What an optimal P, Q and G certificate looks like

Example 1: NiNH₃ (triplet), in cc-pVDZ

NiNH₃. Its nuclei are fixed at these points, in Å:
Ni 0 −0.549 0
N 0 1.421 0
H3 0.473 1.804 0.819
H4 0.473 1.804 −0.819
H5 −0.946 1.804 0
We keep 18 electrons in 62 localized ROHF/cc-pVDZ orbitals of the triplet, and freeze 20 core electrons. Filled in Hartree–Fock: 1 = dxy(Ni), 2 = dyz(Ni), 3 = d(Ni), 4 = dxz(Ni), 5 = sp(N), 6 = σ(N–H3), 7 = σ(N–H4), 8 = σ(N–H5). Half filled: 9 = s(Ni), 10 = d′(Ni). Empty: 11 = σ*(N–H3), 12 = σ*(N–H4), 13 = σ*(N–H5). Outer (empty, and beyond the valence shells): 14–41 = s, s′, px, py, pz, px′, py′, pz′, px′′, py′′, pz′′, dxy, dyz, dz², dxz, dx²−y², dxy′, dyz′, dz²′, dxz′, dx²−y²′, f−3, f−2, f−1, f+0, f+1, f+2, f+3 on Ni; 42–50 = s, px, py, pz, dxy, dyz, dz², dxz, dx²−y² on N; 51–54 = s, px, py, pz on H3; 55–58 = s, px, py, pz on H4; 59–62 = s, px, py, pz on H5.

H is the Hamiltonian in these orbitals, defined by its integrals rounded to doubles, and E₀ is its lowest triplet energy, in this finite basis and not the continuum. Energies are in millihartree, measured from the Hartree–Fock energy, rounded to −1563.03043 hartree. Hartree–Fock means the solution that our iterations reach, which need not be the lowest. Bounds are proved, rounding errors included, and other numbers are only computed. The bounds are rounded outwards, and the windows between them come from the printed numbers. A solve can stop short of its optimum, usually by under 0.1 millihartree, so two solves of the same program can differ slightly.

A lower bound L comes from a semidefinite program that writes H − L as a sum of squares, plus terms that vanish at this electron number and spin. The P, Q and G conditions supply the squares O†O in which O is a sum of terms a_p a_q (P), of terms a†_p a†_q (Q), or of terms a†_p a_q and a constant (G). We take the state with S_z = S.

An upper bound comes from a trial state, for which we try two or more choices of orbitals and starting point, suggested by a rough solve of a larger program that also has squares of cubic operators, and keep the most promising. Apart from the bound, we compute the state's second-order perturbation correction, from a random sample of its terms if there are too many to sum.

A selected-CI trial state of about 1.9 million determinants in localized orbitals gives E₀ ≤ −514.0, and second-order perturbation theory would lower its energy by 22.1. P, Q and G give E₀ ≥ −703.2, so the window between the bounds is 189.2 wide.

Each condition splits into blocks by the spin of O. Orbitals are numbered as above, with their spins. Every term of G has its Hartree–Fock mean subtracted. A block's weight is the sum of its squared coefficients, its rank counts its orthogonal squares that weigh over 1 millihartree, and its slack is the mean of its squares in the trial state. The slacks add up to the window, apart from rounding.
block | rank | weight | slack
same-spin P | 2521 | 190000 | 14.37
opposite-spin P | 2709 | 220000 | 34.54
same-spin Q | 7 | 290 | 1.49
opposite-spin Q | 28 | 1600 | 6.58
spin-conserving G | 726 | 140000 | 112.80
spin-flip G | 567 | 47000 | 19.35

Let Z be a block's Gram matrix, so that its squares sum to Σ Z_AB A†B over its terms A and B. A term's weight is Z_AA. Completing the square on A splits off Z_AA O†O, with O = Σ_B (Z_AB/Z_AA) B. The bound is tight only if O nearly annihilates the ground state. If Hartree–Fock dominates that state, O is built mostly of terms that annihilate Hartree–Fock, and uses the other terms X to cancel what correlation leaves. If X is nearly orthogonal to the rest of those, its best coefficient is about −Σ_B c_B ⟨X†B⟩/⟨X†X⟩, where the c_B are the coefficients of the terms that annihilate Hartree–Fock. Below, means are in the trial state, in thousandths.

Same-spin P. Here are some of its heaviest terms.
term | orbitals | weight
a35↑ a1↑ | outer f−3(Ni) and dxy(Ni) | 930
a41↑ a1↑ | outer f+3(Ni) and dxy(Ni) | 930
a39↑ a4↑ | outer f+1(Ni) and dxz(Ni) | 920
a37↑ a2↑ | outer f−1(Ni) and dyz(Ni) | 910
a39↑ a3↑ | outer f+1(Ni) and d(Ni) | 890
a41↓ a1↓ | outer f+3(Ni) and dxy(Ni) | 850
a35↓ a1↓ | outer f−3(Ni) and dxy(Ni) | 840
a37↓ a2↓ | outer f−1(Ni) and dyz(Ni) | 820

Complete the square on a35↑ a1↑. Its largest terms are these.
term B | orbitals | coefficient | ⟨B†B⟩
a35↑ a1↑ | outer f−3(Ni) and dxy(Ni) | 1.00 | 0.58
a41↑ a10↑ | outer f+3(Ni) and d′(Ni) | −0.76 | 0.87
a41↑ a3↑ | outer f+3(Ni) and d(Ni) | 0.48 | 1.2
a41↑ a9↑ | outer f+3(Ni) and s(Ni) | −0.30 | 1.3
a41↑ a5↑ | outer f+3(Ni) and sp(N) | 0.10 | 1.4
a39↑ a3↑ | outer f+1(Ni) and d(Ni) | 0.08 | 0.73
a17↑ a1↑ | outer py(Ni) and dxy(Ni) | −0.06 | 6.2
a38↑ a4↑ | outer f+0(Ni) and dxz(Ni) | 0.05 | 0.99
With only the terms that annihilate Hartree–Fock, ⟨O†O⟩ would be 0.07. With all its terms it is 0.07.

Complete the square on a37↑ a2↑. Its largest terms are these.
term B | orbitals | coefficient | ⟨B†B⟩
a37↑ a2↑ | outer f−1(Ni) and dyz(Ni) | 1.00 | 0.53
a38↑ a10↑ | outer f+0(Ni) and d′(Ni) | −0.62 | 1.1
a40↑ a3↑ | outer f+2(Ni) and d(Ni) | −0.41 | 1.2
a38↑ a3↑ | outer f+0(Ni) and d(Ni) | −0.37 | 0.68
a40↑ a10↑ | outer f+2(Ni) and d′(Ni) | −0.36 | 1.0
a38↑ a9↑ | outer f+0(Ni) and s(Ni) | −0.24 | 1.3
a40↑ a9↑ | outer f+2(Ni) and s(Ni) | −0.15 | 1.3
With only the terms that annihilate Hartree–Fock, ⟨O†O⟩ would be 0.07. With all its terms it is 0.07.

Opposite-spin P. Here are some of its heaviest terms.
term | orbitals | weight
a1↑ a41↓ | dxy(Ni) and outer f+3(Ni) | 540
a4↑ a39↓ | dxz(Ni) and outer f+1(Ni) | 530
a2↑ a37↓ | dyz(Ni) and outer f−1(Ni) | 530
a60↑ a8↓ | outer px(H5) and σ(N–H5) | 510
a8↑ a60↓ | σ(N–H5) and outer px(H5) | 510
a3↑ a39↓ | d(Ni) and outer f+1(Ni) | 510
a60↑ a60↓ | outer px(H5) | 500
a54↑ a54↓ | outer pz(H3) | 480

Complete the square on a1↑ a41↓. Its largest terms are these.
term B | orbitals | coefficient | ⟨B†B⟩
a1↑ a41↓ | dxy(Ni) and outer f+3(Ni) | 1.00 | 0.93
a41↑ a1↓ | outer f+3(Ni) and dxy(Ni) | −0.76 | 1.2
a10↑ a35↓ | d′(Ni) and outer f−3(Ni) | 0.65 | 1.0
a35↑ a10↓ | outer f−3(Ni) and d′(Ni) | −0.46 | 0.44
a3↑ a35↓ | d(Ni) and outer f−3(Ni) | −0.41 | 1.0
With only the terms that annihilate Hartree–Fock, ⟨O†O⟩ would be 0.15. With all its terms it is 0.15.

Complete the square on a60↑ a8↓. The largest term of O that doesn't annihilate Hartree–Fock is X = a8↑ a8↓, for σ(N–H5), with ⟨X†X⟩ = 979. The largest that do are these.
term B | orbitals | coefficient | ⟨B†B⟩ | ⟨X†B⟩
a60↑ a8↓ | outer px(H5) and σ(N–H5) | 1.00 | 0.13 | −3
a8↑ a60↓ | σ(N–H5) and outer px(H5) | −0.55 | 0.14 | −3
a60↑ a13↓ | outer px(H5) and σ*(N–H5) | −0.14 | 0.025 | 1
a60↑ a5↓ | outer px(H5) and sp(N) | −0.14 | 0.35 | 0
a61↑ a8↓ | outer py(H5) and σ(N–H5) | −0.12 | 0.30 | 1
These suggest −(−1.00·3 + 0.55·3 − 0.14·1 − 0.12·1)/979 = 0.002 for the coefficient of X, and the certificate has 0.016.
With only the terms that annihilate Hartree–Fock, ⟨O†O⟩ would be 0.21. With all its terms it is 0.07.

Same-spin Q. Here are some of its heaviest terms.
term | orbitals | weight
a†4↓ a†3↓ | dxz(Ni) and d(Ni) | 52
a†4↑ a†3↑ | dxz(Ni) and d(Ni) | 32
a†10↓ a†1↓ | d′(Ni) and dxy(Ni) | 23
a†10↑ a†1↑ | d′(Ni) and dxy(Ni) | 18
a†3↓ a†2↓ | d(Ni) and dyz(Ni) | 13
a†2↓ a†1↓ | dyz(Ni) and dxy(Ni) | 12

Complete the square on a†4↓ a†3↓. The largest term of O that doesn't annihilate Hartree–Fock is X = a†18↓ a†16↓, for outer pz(Ni) and outer px(Ni), with ⟨X†X⟩ = 980. The largest that do are these.
term B | orbitals | coefficient | ⟨B†B⟩ | ⟨X†B⟩
a†4↓ a†3↓ | dxz(Ni) and d(Ni) | 1.00 | 13.7 | 0
a†2↓ a†1↓ | dyz(Ni) and dxy(Ni) | −0.48 | 1.1 | −3
a†28↓ a†3↓ | outer dxz(Ni) and d(Ni) | −0.05 | 989.0 | 0
a†27↓ a†4↓ | outer dz²(Ni) and dxz(Ni) | 0.04 | 13.7 | 0
These suggest −(0.48·3)/980 = −0.001 for the coefficient of X, and the certificate has −0.025.
With only the terms that annihilate Hartree–Fock, ⟨O†O⟩ would be 13.8. With all its terms it is 15.0.

Opposite-spin Q. Here are some of its heaviest terms.
term | orbitals | weight
a†6↑ a†6↓ | σ(N–H3) | 200
a†5↑ a†5↓ | sp(N) | 94
a†4↑ a†4↓ | dxz(Ni) | 65
a†2↑ a†2↓ | dyz(Ni) | 60
a†3↑ a†4↓ | d(Ni) and dxz(Ni) | 40
a†10↑ a†10↓ | d′(Ni) | 39
a†10↑ a†1↓ | d′(Ni) and dxy(Ni) | 25
a†2↑ a†4↓ | dyz(Ni) and dxz(Ni) | 21

Complete the square on a†6↑ a†6↓. The largest term of O that doesn't annihilate Hartree–Fock is X = a†11↑ a†11↓, for σ*(N–H3), with ⟨X†X⟩ = 985. The largest that do are these.
term B | orbitals | coefficient | ⟨B†B⟩ | ⟨X†B⟩
a†6↑ a†6↓ | σ(N–H3) | 1.00 | 8.8 | −74
a†5↑ a†5↓ | sp(N) | 0.15 | 6.2 | −14
a†7↑ a†7↓ | σ(N–H4) | 0.11 | 8.8 | −8
a†8↑ a†8↓ | σ(N–H5) | 0.11 | 8.8 | −8
a†11↑ a†6↓ | σ*(N–H3) and σ(N–H3) | 0.04 | 8.4 | −1
These suggest −(−1.00·74 − 0.15·14 − 0.11·8 − 0.11·8 − 0.04·1)/985 = 0.079 for the coefficient of X, and the certificate has 0.100.
With only the terms that annihilate Hartree–Fock, ⟨O†O⟩ would be 10.7. With all its terms it is 3.4.

Spin-conserving G. Here are some of its heaviest terms.
term | orbitals | weight
a†1↑ a35↑ | outer f−3(Ni) → dxy(Ni) | 1000
a†1↑ a41↑ | outer f+3(Ni) → dxy(Ni) | 990
a†4↑ a39↑ | outer f+1(Ni) → dxz(Ni) | 980
a†3↑ a39↑ | outer f+1(Ni) → d(Ni) | 930
a†8↓ a60↓ | outer px(H5) → σ(N–H5) | 880
a†8↑ a60↑ | outer px(H5) → σ(N–H5) | 870
a†1↓ a41↓ | outer f+3(Ni) → dxy(Ni) | 850
a†1↓ a35↓ | outer f−3(Ni) → dxy(Ni) | 850

Complete the square on a†1↑ a35↑. The largest term of O that doesn't annihilate Hartree–Fock is X = a†35↓ a1↓, for dxy(Ni) → outer f−3(Ni), with ⟨X†X⟩ = 986. The largest that do are these.
term B | orbitals | coefficient | ⟨B†B⟩ | ⟨X†B⟩
a†1↑ a35↑ | outer f−3(Ni) → dxy(Ni) | 1.00 | 0.90 | −11
a†10↑ a41↑ | outer f+3(Ni) → d′(Ni) | 0.79 | 0.61 | −7
a†1↓ a35↓ | outer f−3(Ni) → dxy(Ni) | 0.53 | 0.82 | 0
a†4↑ a40↑ | outer f+2(Ni) → dxz(Ni) | 0.52 | 0.63 | −7
a†2↑ a36↑ | outer f−2(Ni) → dyz(Ni) | 0.51 | 0.63 | −7
a†3↑ a41↑ | outer f+3(Ni) → d(Ni) | −0.51 | 0.30 | 4
a†10↓ a41↓ | outer f+3(Ni) → d′(Ni) | 0.32 | 0.92 | −7
These suggest −(−1.00·11 − 0.79·7 − 0.52·7 − 0.51·7 − 0.51·4 − 0.32·7)/986 = 0.028 for the coefficient of X, and the certificate has 0.055.
With only the terms that annihilate Hartree–Fock, ⟨O†O⟩ would be 14.0. With all its terms it is 1.7.

Complete the square on a†3↑ a39↑. The largest term of O that doesn't annihilate Hartree–Fock is X = a†35↓ a1↓, for dxy(Ni) → outer f−3(Ni), with ⟨X†X⟩ = 986. The largest that do are these.
term B | orbitals | coefficient | ⟨B†B⟩ | ⟨X†B⟩
a†3↑ a39↑ | outer f+1(Ni) → d(Ni) | 1.00 | 0.74 | −9
a†4↑ a38↑ | outer f+0(Ni) → dxz(Ni) | −0.82 | 0.46 | 6
a†4↑ a40↑ | outer f+2(Ni) → dxz(Ni) | 0.61 | 0.63 | −7
a†2↑ a36↑ | outer f−2(Ni) → dyz(Ni) | 0.53 | 0.63 | −7
a†3↓ a39↓ | outer f+1(Ni) → d(Ni) | 0.51 | 0.85 | 0
a†4↓ a38↓ | outer f+0(Ni) → dxz(Ni) | −0.41 | 0.27 | 5
a†1↑ a37↑ | outer f−1(Ni) → dxy(Ni) | −0.35 | 0.18 | 3
a†1↑ a35↑ | outer f−3(Ni) → dxy(Ni) | 0.34 | 0.90 | −11
These suggest −(−1.00·9 − 0.82·6 − 0.61·7 − 0.53·7 − 0.41·5 − 0.35·3 − 0.34·11)/986 = 0.029 for the coefficient of X, and the certificate has 0.052.
With only the terms that annihilate Hartree–Fock, ⟨O†O⟩ would be 12.2. With all its terms it is 2.0.

Spin-flip G. Here are some of its heaviest terms.
term | orbitals | weight
a†1↑ a35↓ | outer f−3(Ni) → dxy(Ni) | 460
a†1↑ a41↓ | outer f+3(Ni) → dxy(Ni) | 460
a†2↑ a37↓ | outer f−1(Ni) → dyz(Ni) | 450
a†4↑ a39↓ | outer f+1(Ni) → dxz(Ni) | 440
a†3↑ a39↓ | outer f+1(Ni) → d(Ni) | 430
a†8↑ a60↓ | outer px(H5) → σ(N–H5) | 400
a†8↓ a60↑ | outer px(H5) → σ(N–H5) | 390
a†6↑ a54↓ | outer pz(H3) → σ(N–H3) | 370

Complete the square on a†1↑ a35↓. The largest term of O that doesn't annihilate Hartree–Fock is X = a†39↑ a3↓, for d(Ni) → outer f+1(Ni), with ⟨X†X⟩ = 2. The largest that do are these.
term B | orbitals | coefficient | ⟨B†B⟩
a†1↑ a35↓ | outer f−3(Ni) → dxy(Ni) | 1.00 | 0.21
a†10↑ a41↓ | outer f+3(Ni) → d′(Ni) | 0.78 | 0.17
a†3↑ a41↓ | outer f+3(Ni) → d(Ni) | −0.50 | 0.11
a†2↑ a36↓ | outer f−2(Ni) → dyz(Ni) | 0.48 | 0.21
a†4↑ a40↓ | outer f+2(Ni) → dxz(Ni) | 0.48 | 0.19
a†9↑ a41↓ | outer f+3(Ni) → s(Ni) | 0.30 | 0.094
a†3↑ a39↓ | outer f+1(Ni) → d(Ni) | 0.24 | 0.13
a†5↑ a41↓ | outer f+3(Ni) → sp(N) | −0.11 | 0.026
None of these overlaps much with X, whose coefficient is −0.015.
With only the terms that annihilate Hartree–Fock, ⟨O†O⟩ would be 0.19. With all its terms it is 0.28.

Complete the square on a†8↓ a60↑. The largest term of O that doesn't annihilate Hartree–Fock is X = a†60↓ a8↑, for σ(N–H5) → outer px(H5), with ⟨X†X⟩ = 985. The largest that do are these.
term B | orbitals | coefficient | ⟨B†B⟩ | ⟨X†B⟩
a†8↓ a60↑ | outer px(H5) → σ(N–H5) | 1.00 | 0.24 | 11
a†5↓ a60↑ | outer px(H5) → sp(N) | −0.14 | 0.033 | −2
a†8↓ a61↑ | outer py(H5) → σ(N–H5) | −0.14 | 0.45 | 2
a†13↓ a60↑ | outer px(H5) → σ*(N–H5) | 0.11 | 0.35 | 0
a†8↓ a44↑ | outer py(N) → σ(N–H5) | −0.08 | 0.60 | 0
a†6↓ a62↑ | outer pz(H5) → σ(N–H3) | 0.08 | 0.035 | 1
These suggest −(1.00·11 + 0.14·2 − 0.14·2 + 0.08·1)/985 = −0.011 for the coefficient of X, and the certificate has −0.014.
With only the terms that annihilate Hartree–Fock, ⟨O†O⟩ would be 0.29. With all its terms it is 0.08.

Example 2: H₁₀²⁺ as a straight chain with spacing 1.45 Å (triplet), in cc-pVDZ

The definitions and methods carry over from above, with every symbol now referring to this example.

H₁₀²⁺, as a straight chain with spacing 1.45 Å. Its nuclei are fixed at these points, in Å:
H1 0 0 −6.525
H2 0 0 −5.075
H3 0 0 −3.625
H4 0 0 −2.175
H5 0 0 −0.725
H6 0 0 0.725
H7 0 0 2.175
H8 0 0 3.625
H9 0 0 5.075
H10 0 0 6.525
We keep all 8 electrons in 50 localized ROHF/cc-pVDZ orbitals of the triplet. Filled in Hartree–Fock: 1 = σ(H2–H3–H4), 2 = σ(H5–H6), 3 = σ(H7–H8–H9). Half filled: 4 = σ(H1–H2), 5 = σ(H9–H10). Empty: 6 = σ*(H1–H2), 7 = σ*(H3–H4), 8 = σ*(H5–H6), 9 = σ*(H7–H8), 10 = σ*(H9–H10). Outer (empty, and beyond the valence shells): 11–14 = s, px, py, pz on H1; 15–18 = s, px, py, pz on H2; 19–22 = s, px, py, pz on H3; 23–26 = s, px, py, pz on H4; 27–30 = s, px, py, pz on H5; 31–34 = s, px, py, pz on H6; 35–38 = s, px, py, pz on H7; 39–42 = s, px, py, pz on H8; 43–46 = s, px, py, pz on H9; 47–50 = s, px, py, pz on H10.

Energies are in millihartree, measured from the Hartree–Fock energy, rounded to −4.23109 hartree.

A selected-CI trial state of about 1.6 million determinants in natural orbitals gives E₀ ≤ −215.0, and second-order perturbation theory would lower its energy by 0.39. P, Q and G give E₀ ≥ −249.0, so the window between the bounds is 34.0 wide.

block | rank | weight | slack
same-spin P | 1816 | 160000 | 1.93
opposite-spin P | 1932 | 200000 | 5.31
same-spin Q | 1 | 2.0 | 0.03
opposite-spin Q | 7 | 510 | 4.93
spin-conserving G | 346 | 75000 | 16.43
spin-flip G | 306 | 37000 | 5.25

Same-spin P. Here are some of its heaviest terms.
term | orbitals | weight
a32↑ a2↑ | outer px(H6) and σ(H5–H6) | 720
a50↑ a5↑ | outer pz(H10) and σ(H9–H10) | 690
a14↑ a4↑ | outer pz(H1) and σ(H1–H2) | 690
a41↑ a3↑ | outer py(H8) and σ(H7–H8–H9) | 660
a49↑ a48↑ | outer py(H10) and outer px(H10) | 640
a13↑ a12↑ | outer py(H1) and outer px(H1) | 630
a12↑ a4↑ | outer px(H1) and σ(H1–H2) | 610
a48↑ a5↑ | outer px(H10) and σ(H9–H10) | 600

Complete the square on a32↑ a2↑. Its largest terms are these.
term B | orbitals | coefficient | ⟨B†B⟩
a32↑ a2↑ | outer px(H6) and σ(H5–H6) | 1.00 | 0.030
a32↑ a8↑ | outer px(H6) and σ*(H5–H6) | −0.59 | 0.0064
a32↑ a4↑ | outer px(H6) and σ(H1–H2) | 0.25 | 0.17
a32↑ a31↑ | outer px(H6) and outer s(H6) | −0.21 | under 0.001
a32↑ a7↑ | outer px(H6) and σ*(H3–H4) | 0.18 | 0.020
a32↑ a1↑ | outer px(H6) and σ(H2–H3–H4) | −0.17 | 0.18
a32↑ a3↑ | outer px(H6) and σ(H7–H8–H9) | 0.15 | 0.18
a32↑ a27↑ | outer px(H6) and outer s(H5) | −0.09 | under 0.001
With only the terms that annihilate Hartree–Fock, ⟨O†O⟩ would be 0.00. With all its terms it is 0.00.

Complete the square on a41↑ a3↑. Its largest terms are these.
term B | orbitals | coefficient | ⟨B†B⟩
a41↑ a3↑ | outer py(H8) and σ(H7–H8–H9) | 1.00 | 0.024
a41↑ a9↑ | outer py(H8) and σ*(H7–H8) | −0.46 | 0.0035
a41↑ a10↑ | outer py(H8) and σ*(H9–H10) | −0.31 | under 0.001
a41↑ a39↑ | outer py(H8) and outer s(H8) | −0.29 | under 0.001
a41↑ a5↑ | outer py(H8) and σ(H9–H10) | −0.27 | 0.20
a41↑ a8↑ | outer py(H8) and σ*(H5–H6) | 0.19 | 0.024
a41↑ a4↑ | outer py(H8) and σ(H1–H2) | −0.11 | 0.20
a41↑ a35↑ | outer py(H8) and outer s(H7) | −0.09 | under 0.001
With only the terms that annihilate Hartree–Fock, ⟨O†O⟩ would be 0.00. With all its terms it is 0.00.

Opposite-spin P. Here are some of its heaviest terms.
term | orbitals | weight
a13↑ a13↓ | outer py(H1) | 1100
a12↑ a12↓ | outer px(H1) | 1100
a48↑ a48↓ | outer px(H10) | 1100
a45↑ a45↓ | outer py(H9) | 1100
a44↑ a44↓ | outer px(H9) | 1100
a17↑ a17↓ | outer py(H2) | 1100
a20↑ a20↓ | outer px(H3) | 960
a40↑ a40↓ | outer px(H8) | 960

Complete the square on a13↑ a13↓. The largest term of O that doesn't annihilate Hartree–Fock is X = a4↑ a1↓, for σ(H1–H2) and σ(H2–H3–H4), with ⟨X†X⟩ = 810. The largest that do are these.
term B | orbitals | coefficient | ⟨B†B⟩ | ⟨X†B⟩
a13↑ a13↓ | outer py(H1) | 1.00 | 0.021 | −4
a12↑ a12↓ | outer px(H1) | 0.31 | 0.021 | −4
a17↑ a13↓ | outer py(H2) and outer py(H1) | 0.21 | 0.0075 | −2
a13↑ a17↓ | outer py(H1) and outer py(H2) | 0.10 | 0.014 | −3
a14↑ a14↓ | outer pz(H1) | 0.10 | 0.026 | −4
a16↑ a12↓ | outer px(H2) and outer px(H1) | 0.09 | 0.0074 | −2
a4↑ a11↓ | σ(H1–H2) and outer s(H1) | −0.08 | 0.076 | 5
These suggest −(−1.00·4 − 0.31·4 − 0.21·2 − 0.10·3 − 0.10·4 − 0.09·2 − 0.08·5)/810 = 0.009 for the coefficient of X, and the certificate has 0.012.
With only the terms that annihilate Hartree–Fock, ⟨O†O⟩ would be 0.10. With all its terms it is 0.00.

Complete the square on a45↑ a45↓. The largest term of O that doesn't annihilate Hartree–Fock is X = a3↑ a3↓, for σ(H7–H8–H9), with ⟨X†X⟩ = 827. The largest that do are these.
term B | orbitals | coefficient | ⟨B†B⟩ | ⟨X†B⟩
a45↑ a45↓ | outer py(H9) | 1.00 | 0.19 | −7
a44↑ a44↓ | outer px(H9) | 0.42 | 0.19 | −7
a49↑ a45↓ | outer py(H10) and outer py(H9) | 0.14 | 0.014 | −1
a10↑ a43↓ | σ*(H9–H10) and outer s(H9) | −0.10 | 0.28 | 2
a10↑ a10↓ | σ*(H9–H10) | 0.09 | 13.6 | −75
a46↑ a46↓ | outer pz(H9) | 0.08 | 0.13 | −7
These suggest −(−1.00·7 − 0.42·7 − 0.14·1 − 0.10·2 − 0.09·75 − 0.08·7)/827 = 0.021 for the coefficient of X, and the certificate has 0.020.
With only the terms that annihilate Hartree–Fock, ⟨O†O⟩ would be 0.58. With all its terms it is 0.01.

Opposite-spin Q. Here are some of its heaviest terms.
term | orbitals | weight
a†2↑ a†2↓ | σ(H5–H6) | 79
a†3↑ a†3↓ | σ(H7–H8–H9) | 69
a†5↑ a†5↓ | σ(H9–H10) | 54
a†5↑ a†3↓ | σ(H9–H10) and σ(H7–H8–H9) | 20
a†3↑ a†5↓ | σ(H7–H8–H9) and σ(H9–H10) | 10

Complete the square on a†2↑ a†2↓. The largest term of O that doesn't annihilate Hartree–Fock is X = a†8↑ a†8↓, for σ*(H5–H6), with ⟨X†X⟩ = 871. The largest that do are these.
term B | orbitals | coefficient | ⟨B†B⟩ | ⟨X†B⟩
a†2↑ a†2↓ | σ(H5–H6) | 1.00 | 61.0 | −183
a†1↑ a†1↓ | σ(H2–H3–H4) | 0.22 | 46.0 | −14
a†3↑ a†3↓ | σ(H7–H8–H9) | 0.22 | 46.0 | −14
a†7↑ a†1↓ | σ*(H3–H4) and σ(H2–H3–H4) | −0.12 | 88.0 | 0
a†9↑ a†3↓ | σ*(H7–H8) and σ(H7–H8–H9) | 0.12 | 88.0 | 0
a†1↑ a†7↓ | σ(H2–H3–H4) and σ*(H3–H4) | −0.11 | 41.2 | 0
a†3↑ a†9↓ | σ(H7–H8–H9) and σ*(H7–H8) | 0.11 | 41.1 | 0
a†8↑ a†3↓ | σ*(H5–H6) and σ(H7–H8–H9) | −0.10 | 131.7 | −2
These suggest −(−1.00·183 − 0.22·14 − 0.22·14 + 0.10·2)/871 = 0.217 for the coefficient of X, and the certificate has 0.258.
With only the terms that annihilate Hartree–Fock, ⟨O†O⟩ would be 92.1. With all its terms it is 11.2.

Spin-conserving G. Here are some of its heaviest terms.
term | orbitals | weight
a†2↑ a29↑ | outer py(H5) → σ(H5–H6) | 630
a†1↑ a21↑ | outer py(H3) → σ(H2–H3–H4) | 570
a†5↑ a50↑ | outer pz(H10) → σ(H9–H10) | 520
a†4↑ a14↑ | outer pz(H1) → σ(H1–H2) | 510
a†5↑ a45↑ | outer py(H9) → σ(H9–H10) | 470
a†1↑ a22↑ | outer pz(H3) → σ(H2–H3–H4) | 460
a†3↑ a42↑ | outer pz(H8) → σ(H7–H8–H9) | 460
a†3↑ a37↑ | outer py(H7) → σ(H7–H8–H9) | 450

Complete the square on a†2↑ a29↑. The largest term of O that doesn't annihilate Hartree–Fock is X = a†29↓ a2↓, for σ(H5–H6) → outer py(H5), with ⟨X†X⟩ = 864. The largest that do are these.
term B | orbitals | coefficient | ⟨B†B⟩ | ⟨X†B⟩
a†2↑ a29↑ | outer py(H5) → σ(H5–H6) | 1.00 | 0.17 | −10
a†8↑ a29↑ | outer py(H5) → σ*(H5–H6) | 0.57 | 0.19 | −1
a†2↓ a29↓ | outer py(H5) → σ(H5–H6) | 0.57 | 0.19 | 0
a†8↓ a29↓ | outer py(H5) → σ*(H5–H6) | 0.28 | 0.19 | 0
a†5↑ a29↑ | outer py(H5) → σ(H9–H10) | 0.26 | 0.032 | −3
a†9↑ a29↑ | outer py(H5) → σ*(H7–H8) | −0.18 | 0.18 | 1
a†27↑ a29↑ | outer py(H5) → outer s(H5) | −0.18 | 0.20 | 0
These suggest −(−1.00·10 − 0.57·1 − 0.26·3 − 0.18·1)/864 = 0.013 for the coefficient of X, and the certificate has 0.016.
With only the terms that annihilate Hartree–Fock, ⟨O†O⟩ would be 0.41. With all its terms it is 0.02.

Complete the square on a†3↑ a42↑. The largest term of O that doesn't annihilate Hartree–Fock is X = a†9↑ a3↑, for σ(H7–H8–H9) → σ*(H7–H8), with ⟨X†X⟩ = 877. The largest that do are these.
term B | orbitals | coefficient | ⟨B†B⟩ | ⟨X†B⟩
a†3↑ a42↑ | outer pz(H8) → σ(H7–H8–H9) | 1.00 | 1.0 | 0
a†5↑ a42↑ | outer pz(H8) → σ(H9–H10) | −0.32 | 0.83 | 3
a†5↑ a46↑ | outer pz(H9) → σ(H9–H10) | −0.25 | 1.3 | −1
a†3↓ a42↓ | outer pz(H8) → σ(H7–H8–H9) | 0.23 | 1.0 | 16
a†10↑ a42↑ | outer pz(H8) → σ*(H9–H10) | −0.22 | 1.8 | 1
a†9↑ a42↑ | outer pz(H8) → σ*(H7–H8) | −0.19 | 1.7 | −10
a†3↓ a46↓ | outer pz(H9) → σ(H7–H8–H9) | −0.17 | 0.94 | −14
These suggest −(−0.32·3 + 0.25·1 + 0.23·16 − 0.22·1 + 0.19·10 + 0.17·14)/877 = −0.008 for the coefficient of X, and the certificate has −0.026.
With only the terms that annihilate Hartree–Fock, ⟨O†O⟩ would be 2.6. With all its terms it is 0.21.

Spin-flip G. Here are some of its heaviest terms.
term | orbitals | weight
a†45↑ a45↓ | outer py(H9) | 460
a†44↑ a44↓ | outer px(H9) | 460
a†17↑ a17↓ | outer py(H2) | 440
a†16↑ a16↓ | outer px(H2) | 440
a†20↑ a20↓ | outer px(H3) | 290
a†21↑ a21↓ | outer py(H3) | 290
a†41↑ a41↓ | outer py(H8) | 290
a†40↑ a40↓ | outer px(H8) | 290

Complete the square on a†45↑ a45↓. Its largest terms are these.
term B | orbitals | coefficient | ⟨B†B⟩
a†45↑ a45↓ | outer py(H9) | 1.00 | 0.026
a†49↑ a45↓ | outer py(H9) → outer py(H10) | 0.27 | 0.20
a†41↑ a41↓ | outer py(H8) | 0.25 | 0.030
a†45↑ a41↓ | outer py(H8) → outer py(H9) | −0.13 | 0.21
a†40↑ a40↓ | outer px(H8) | −0.10 | 0.030
a†41↑ a45↓ | outer py(H9) → outer py(H8) | 0.10 | 0.21
With only the terms that annihilate Hartree–Fock, ⟨O†O⟩ would be 0.03. With all its terms it is 0.02.

Complete the square on a†16↑ a16↓. Its largest terms are these.
term B | orbitals | coefficient | ⟨B†B⟩
a†16↑ a16↓ | outer px(H2) | 1.00 | 0.026
a†20↑ a20↓ | outer px(H3) | 0.27 | 0.030
a†12↑ a16↓ | outer px(H2) → outer px(H1) | 0.27 | 0.20
a†16↑ a20↓ | outer px(H3) → outer px(H2) | −0.12 | 0.21
a†21↑ a21↓ | outer py(H3) | −0.11 | 0.030
a†20↑ a16↓ | outer px(H2) → outer px(H3) | 0.10 | 0.21
a†13↑ a13↓ | outer py(H1) | −0.10 | 0.0078
With only the terms that annihilate Hartree–Fock, ⟨O†O⟩ would be 0.03. With all its terms it is 0.02.